The double occupancy of H in HBP⁻ from density matrices under an energy cap

HBP⁻ is linear, in the order H–B–P along z. It has B–H = 1.21 Å and B–P = 1.68 Å. Ĥ is the Coulomb Hamiltonian of 10 electrons (12 more are frozen) in 9 orbitals: 5σ² 6σ² 7σ² 2π⁴ of Hartree–Fock (RHF) in aug-cc-pVDZ, and the 4 virtual combinations closest to the STO-3G space. Its rounded integrals define a finite-basis problem, not the continuum one. Energies are in mEh, with totals counted from E(RHF) = −365.988 Eh. The Fock levels are 5σ −575 (60% on P), 6σ −400 (46% on H), 7σ −197 (75% on P), 2π −92 (65% on P), 3π 467 (65% on B), 8σ 678 (48% on B) and 9σ 1056 (52% on B). Percentages are uncertified weights of orbitals on atoms and, below, of vectors in excitations i → a of the RHF determinant (only the largest are listed).

ψ is the lowest of 1436 ¹A₁ states (in C₂v), and A is the double occupancy of H, n↑n↓ in its atomic 1s orbital. Operators are projected on these states. Atomic orbitals are the valence STO-3G functions, projected on the active orbitals and Löwdin-orthogonalized. Enclose ⟨A⟩ in ψ by semidefinite programs over the 570 elements of the one- and two-electron density matrices, given the electron number N, the spin S and an upper bound U on the energy. Bounds are rounded outwards. Widths are taken from the printed bounds; other table entries, intermediate steps and diagnostics use unrounded values.

On the ¹A₁ states, verified factorizations give A₋ = 0 ≤ A ≤ A₊ = 1. Every state has ⟨O†O⟩ ≥ 0 for O ~ aa (D), a†a† (Q) and a†a (G), and ⟨O†O + OO†⟩ ≥ 0 for aaa (T1) and a†aa (T2). For O ~ a†a that keep its spin and spatial symmetry, the eigenstate ψ also obeys 12 Brillouin equations ⟨[Ĥ, O]⟩ = 0 (B) and, being the lowest, stability, ⟨[O†, [Ĥ, O]]⟩ ≥ 0 (St). So ⟨A⟩ lies between the extremes of A over all density matrices that pass these tests and have ⟨Ĥ⟩ ≤ U; no gap is needed. With U = −82.81, from full CI, verified dual solutions give these intervals, whose widths are in units of 0.0442, the distance from RHF's 0.2903 to the uncertified true 0.2461:
conditions | largest block | seconds | energy ≥ | ⟨A⟩ | width
D and occupations ≤ 2 | 21 | 0.75 | −3675 | [A₋, 3.01] | 68
DQ | 21 | 1.3 | −486 | [A₋, 0.88] | 20
DQG | 33 | 2.8 | −96 | [0.14, 0.34] | 4.5
DQG + B | 33 | 2.6 | −96 | [0.192, 0.284] | 2.1
DQG + T1 + T2 | 245 | 120 | −83.29 | [0.227, 0.265] | 0.86
DQG + T1 + T2 + B | 245 | 110 | −83.29 | [0.236, 0.256] | 0.45

B removes 54% of the DQG width. It cannot raise the energy bound, since the relaxed set is closed under orbital rotations. T1 and T2 take the distance from that bound to U from 13.19 to 0.48, for which a square-root law predicts a width of 0.2×√(0.48/13.19) ≈ 0.038; it is 0.038. Keeping occupations between 0 and 2, DQG + B gives [0.17, 0.29] without D, [0.17, 0.31] without Q and [A₋, 0.81] without G.

On states of this N and S, with the squares O†O sorted by O's spin, the DQG certificates read, with rounded multipliers, A − 0.14 ⪰ 0.00306(U − Ĥ) + squares, whose mean in ψ includes 39% from singlet G, 23% from singlet D and 19% from singlet Q; and 0.34 − A ⪰ 0.00405(U − Ĥ) + squares, whose mean in ψ includes 54% from singlet G, 21% from triplet G and 14% from singlet Q. DQG's extreme one-electron density matrices (uncertified) differ most in:
element | at the minimum | in ψ | at the maximum
6σ–8σ | 0.123 | 0.007 | −0.099
6σ–9σ | −0.050 | 0.007 | 0.078
7σ–8σ | 0.038 | 0.007 | −0.045
5σ–8σ | −0.017 | 0.013 | 0.035
The minimum has |⟨[Ĥ, O]⟩| = 210 for the rotation of 6σ into 8σ, and a violated doublet T2 condition, led by a†(2π) a(2π) a(3π). The maximum has |⟨[Ĥ, O]⟩| = 210 for the rotation of 6σ into 8σ, and a violated doublet T2 condition, led by a†(2π) a(6σ) a(3π).

Looser caps give these intervals, beside the extremes over genuine states under the same cap:
cap U | all ¹A₁ states (uncertified) | DQG | DQG + B | DQG + B + St
none | – | [A₋, A₊] | [A₋, A₊] | [A₋, A₊]
0 (RHF) | [0.05, 0.52] | [0.03, 0.54] | [0.11, 0.38] | [0.11, 0.35]
−77.1 (CISD) | [0.18, 0.31] | [0.13, 0.37] | [0.18, 0.30] | [0.18, 0.30]
−82.81 (full CI) | [0.2446, 0.2476] | [0.14, 0.34] | [0.192, 0.284] | [0.192, 0.284]

Under the RHF cap, DQG + B gives a narrower interval than perfect knowledge of which density matrices belong to states would. The RHF value, 0.2903, is first excluded by DQG + B, and DQG + T1 + T2 + B proves that correlation in this space lowers ⟨A⟩ by 0.034 to 0.055.